The Neumann gap of a polyomino of 24 squares

· · · · · · A ·
· · · B C · D ·
· · · · E F G ·
· · H I J K L ·
· · · M · N O P
Q R S T U V W ·
· · X · · · · ·

With ∂ψ/∂n = 0 on the boundary of these 24 unit squares, the continuum −∇² has λ₁ = 0. Bound λ₂. Where is its eigenfunction steepest?

Bounds are rounded outwards (lower ones down, upper ones up). Widths come from the printed bounds.

Let m be the mean of ψ on a square. Over adjacent pairs, Σ(m − m′)² ≤ ∫|∇ψ|², and the variance within the squares is at most ∫|∇ψ|²/π². Adding the variances between and within them gives 1/λ₂ ≤ 1/a + 1/π², where a is the gap of the squares' graph Laplacian.

Dropping FK, GL, NO, UV and VW leaves a tree. Join every pair of squares by its path. By Cauchy–Schwarz, 24/a is at most the largest total length of the paths through one link.

link | smaller side | sizes | each side's summed distances to it | total length
IJ | HIMQRSTUX | 9, 15 | 23, 39 | 9×15 + 15×23 + 9×39 = 831
IM | MQRSTUX | 7, 17 | 15, 55 | 7×17 + 17×15 + 7×55 = 759
MT | QRSTUX | 6, 18 | 9, 72 | 6×18 + 18×9 + 6×72 = 702
EJ | ABCDEFG | 7, 17 | 13, 51 | 7×17 + 17×13 + 7×51 = 697
JK | KLNOPVW | 7, 17 | 12, 52 | 7×17 + 17×12 + 7×52 = 687
ST | QRSX | 4, 20 | 4, 91 | 4×20 + 20×4 + 4×91 = 524
EF | ADFG | 4, 20 | 6, 71 | 4×20 + 20×6 + 4×71 = 484
KL | LOPW | 4, 20 | 5, 72 | 4×20 + 20×5 + 4×72 = 468
FG | ADG | 3, 21 | 3, 91 | 3×21 + 21×3 + 3×91 = 399
LO | OPW | 3, 21 | 2, 92 | 3×21 + 21×2 + 3×92 = 381
DG | AD | 2, 22 | 1, 112 | 2×22 + 22×1 + 2×112 = 290
RS | QR | 2, 22 | 1, 112 | 2×22 + 22×1 + 2×112 = 290
CE | BC | 2, 22 | 1, 78 | 2×22 + 22×1 + 2×78 = 222
KN | NV | 2, 22 | 1, 78 | 2×22 + 22×1 + 2×78 = 222
AD | A | 1, 23 | 0, 134 | 23 + 134 = 157
QR | Q | 1, 23 | 0, 134 | 23 + 134 = 157
OP | P | 1, 23 | 0, 114 | 23 + 114 = 137
OW | W | 1, 23 | 0, 114 | 23 + 114 = 137
SX | X | 1, 23 | 0, 114 | 23 + 114 = 137
BC | B | 1, 23 | 0, 100 | 23 + 100 = 123
NV | V | 1, 23 | 0, 100 | 23 + 100 = 123
TU | U | 1, 23 | 0, 98 | 23 + 98 = 121
HI | H | 1, 23 | 0, 76 | 23 + 76 = 99

So a ≥ 8/277 and λ₂ ≥ 0.0287. The full Laplacian has the diagonal (1, 1, 2, 2, 3, 3, 3, 1, 3, 3, 4, 3, 2, 3, 4, 1, 1, 2, 3, 3, 2, 3, 2, 1). With 0.0986 taken off it, the pivots are 0.901, 0.901, 0.792, 0.792, 1.64, 2.29, 1.20, 0.901, 1.79, 1.51, 2.08, 0.862, 0.770, 1.22, −2.02, 1.40, 0.901, 0.792, 1.64, 2.08, 1.42, 2.69, 1.80, 0.00026. Only O's is negative, so a > 0.0986 and λ₂ ≥ 0.0976. From above, try a bilinear ψ with these corner values:

  ·   ·   ·   ·   ·   · −12 −12   ·
  ·   ·   ·  −8  −8  −8 −12 −12   ·
  ·   ·   ·  −8  −7  −7  −9 −10   ·
  ·   ·   2   1  −3  −5  −7  −8   ·
  ·   ·   2   2   1  −4  −5  −6  −6
 24  22  18   9   6  −1  −3  −5  −6
 24  22  18  14   6   1  −3  −4   ·
  ·   ·  16  17   ·   ·   ·   ·   ·

Summed from A to X, ∫|∇ψ|² = (0 + 4 + 6 + 40 + 64 + 48 + 30 + 4 + 84 + 120 + 28 + 30 + 244 + 52 + 28 + 4 + 24 + 96 + 316 + 244 + 226 + 64 + 16 + 40)/6 = 302, ∫ψ² = (5184 + 2164 + 2028 + 4180 + 1120 + 1788 + 2616 + 112 + 42 + 330 + 1006 + 1536 + 850 + 406 + 826 + 1192 + 19056 + 14448 + 7984 + 2872 + 436 + 112 + 514 + 9520)/36 = 13387/6 and ∫ψ = −1/4. Without its mean, ψ gives λ₂ ≤ 0.136. On triangles of diameter h, Crouzeix–Raviart elements with Liu's correction, and conforming linear ones, give these lower and upper bounds:

h | edges | lower | upper | width/upper | time
1 | 164 | 0.106 | 0.136 | 22% | 10 ms
1/2 | 616 | 0.114 | 0.127 | 10% | 20 ms
1/4 | 2384 | 0.1176 | 0.1224 | 3.9% | 50 ms
1/8 | 9376 | 0.1190 | 0.1210 | 1.7% | 0.3 s (also bounding λ₃ to λ₆)

As the last mesh also gives λ₃ ≥ 0.296, the level is simple. An accurate trial state spends these percentages of its kinetic energy in each square, uncertified:

 ·  ·  ·  ·  ·  · <1  ·
 ·  ·  · <1  1  ·  2  ·
 ·  ·  ·  ·  3  2  2  ·
 ·  · <1  6  6  2  1  ·
 ·  ·  · 12  ·  3  1 <1
 1  6 16 17 11  5  1  ·
 ·  ·  2  ·  ·  ·  ·  ·

M, S and T take 45% of it, on 13% of the area.